Four electrons in a quartic double well, in one dimension

Four electrons (ħ = m = 1) move in the continuum on the whole line, in the potential v(x) = 0.1x⁴ − 0.6x². They have the softened Coulomb repulsion w(r) = 1/√(r² + 0.25). E is the lowest singlet, and E′ the lowest triplet.

Bounds, including those on v, orbital energies and Onsager's cost, are rounded outwards (lower ones down, upper ones up). Gaps and the percentage recovered come from the printed numbers.

Cutting the line at ±5 with Neumann conditions can only lower E, and v ≥ 47.500 outside. With one, two, three or four electrons out there, their repulsion dropped and the rest bounded as below, the energy is at least 1.197 + 47.500 = 48.697, −0.083 + 2 × 47.500 = 94.917, −0.322 + 3 × 47.500 = 142.178 or 4 × 47.500 = 190.000. So a lower bound for |x| < 5 holds on the whole line, up to 48.697.

Inside the cuts, orbitals 1 to 5 have energies of at least −0.322, −0.120, 0.766, 1.627, 2.690. Dropping w gives E ≥ −2 × 0.322 − 2 × 0.120 = −0.884.

Onsager: w is positive definite, so the four electrons with countercharges 0.9, 0.9, 0.9 and 0.9 at −2, −1, 1 and 2 have energy ≥ 0, self-terms included. In place of their repulsion, v gains 0.9w(|x + 2|) + 0.9w(|x + 1|) + 0.9w(|x − 1|) + 0.9w(|x − 2|), at a cost of ½(4 + 0.9² + 0.9² + 0.9² + 0.9²)w(0) + 1.62w(1) + 0.81w(2) + 1.62w(3) + 0.81w(4) ≤ 9.816. The new levels inside the cuts give E ≥ 2 × 2.658 + 2 × 2.907 − 9.816 = 1.314, recovering 55% of w's effect (about 4.00).

A preliminary trial state gives E ≤ 3.12. Bazley's inequality w ≥ P[P(w + c)⁻¹P]⁻¹P − c holds for any projection P and shift c > 0. If P keeps the orbital products with energy under the cutoff 3.12 + 6c, all others stay at or above 3.12, and a finite matrix gives the bound. Projected singly, the pairs in the orbitals (1,1,2,2), even or odd under exchange, would trade means for harmonic means:
pair | number | ⟨w⟩ | 1/⟨1/(w + 0.2)⟩ − 0.2
(1,1) even | 1 | 0.865 | 0.636
(1,2) odd | 3 | 0.824 − 0.418 ≈ 0.406 | 0.370
(1,2) even | 1 | 0.824 + 0.418 ≈ 1.242 | 1.051
(2,2) even | 1 | 0.853 | 0.561
First order is about −0.884 + 0.865 + 3 × 0.406 + 1.242 + 0.853 ≈ 3.294. The cutoff 4.32 keeps 36 singlets and gives 3.060. The best trial state's main configurations in the first eight orbitals have these uncertified weights.
orbitals | energy | in that matrix's lowest state | in the best trial state
(1,1,2,2) | −2 × 0.322 − 2 × 0.120 = −0.884 | 0.9299 | 0.9254
(1,2,2,3) | −0.322 − 2 × 0.120 + 0.766 = 0.204 | 0.0288 | 0.0255
(1,1,2,4) | −2 × 0.322 − 0.120 + 1.627 = 0.863 | 0.0169 | 0.0165
(1,2,2,5) | −0.322 − 2 × 0.120 + 2.690 = 2.128 | 0.0056 | 0.0063
(1,2,3,4) | −0.322 − 0.120 + 0.766 + 1.627 = 1.951 | 0.0046 | 0.0058
(1,1,3,3) | −2 × 0.322 + 2 × 0.766 = 0.888 | 0.0038 | 0.0048
(2,2,3,3) | −2 × 0.120 + 2 × 0.766 = 1.292 | 0.0038 | 0.0046
all others | – | 0.0066 | 0.0111

Rayleigh–Ritz with walls at ±5 gives upper bounds, and gaps are relative to w's effect, 4.00.
c | cutoff | Neumann states | lower | upper | gap | time
0.2 | 4.32 | 36 | 3.060 | 3.127 | 1.7% | 60 ms
0.7 | 7.32 | 99 | 3.097 | 3.119 | 0.55% | 80 ms
1.5 | 12.12 | 284 | 3.1101 | 3.1157 | 0.14% | 0.14 s
3 | 21.12 | 1051 | 3.11405 | 3.11498 | 0.023% | 0.86 s
At the fixed cutoff 12.12, c = 0.075 gives 3.1025, c = 0.75 gives 3.1078, c = 1.5 gives 3.1101 and c = 1.65 gives only the omitted states' 12.12 − 6 × 1.65 = 2.22. Altogether 3.11405 ≤ E ≤ 3.11498.

The same method encloses the other states.
state | bound without w (inside the cuts) | main orbitals and weight | lower | upper | minus E
lowest triplet | 0.002 | (1,1,2,3), 89% | 3.86343 | 3.86423 | [0.74845, 0.75018]
lowest quintet | 1.951 | (1,2,3,4), 97% | 5.21328 | 5.21341 | [2.09830, 2.09936]
The ratio of the quintet's excitation energy to the triplet's lies in [2.7970, 2.8050].

Other repulsions give:
w | E | E′ − E
0.1/√(r² + 0.25) | [−0.46590, −0.46585] | [0.87481, 0.87498]
0.25/√(r² + 0.25) | [0.14976, 0.15035] | [0.85747, 0.85856]
0.5/√(r² + 0.25) | [1.1576, 1.1592] | [0.8244, 0.8273]
1.5/√(r² + 0.25) | [4.9937, 4.9970] | [0.6593, 0.6678]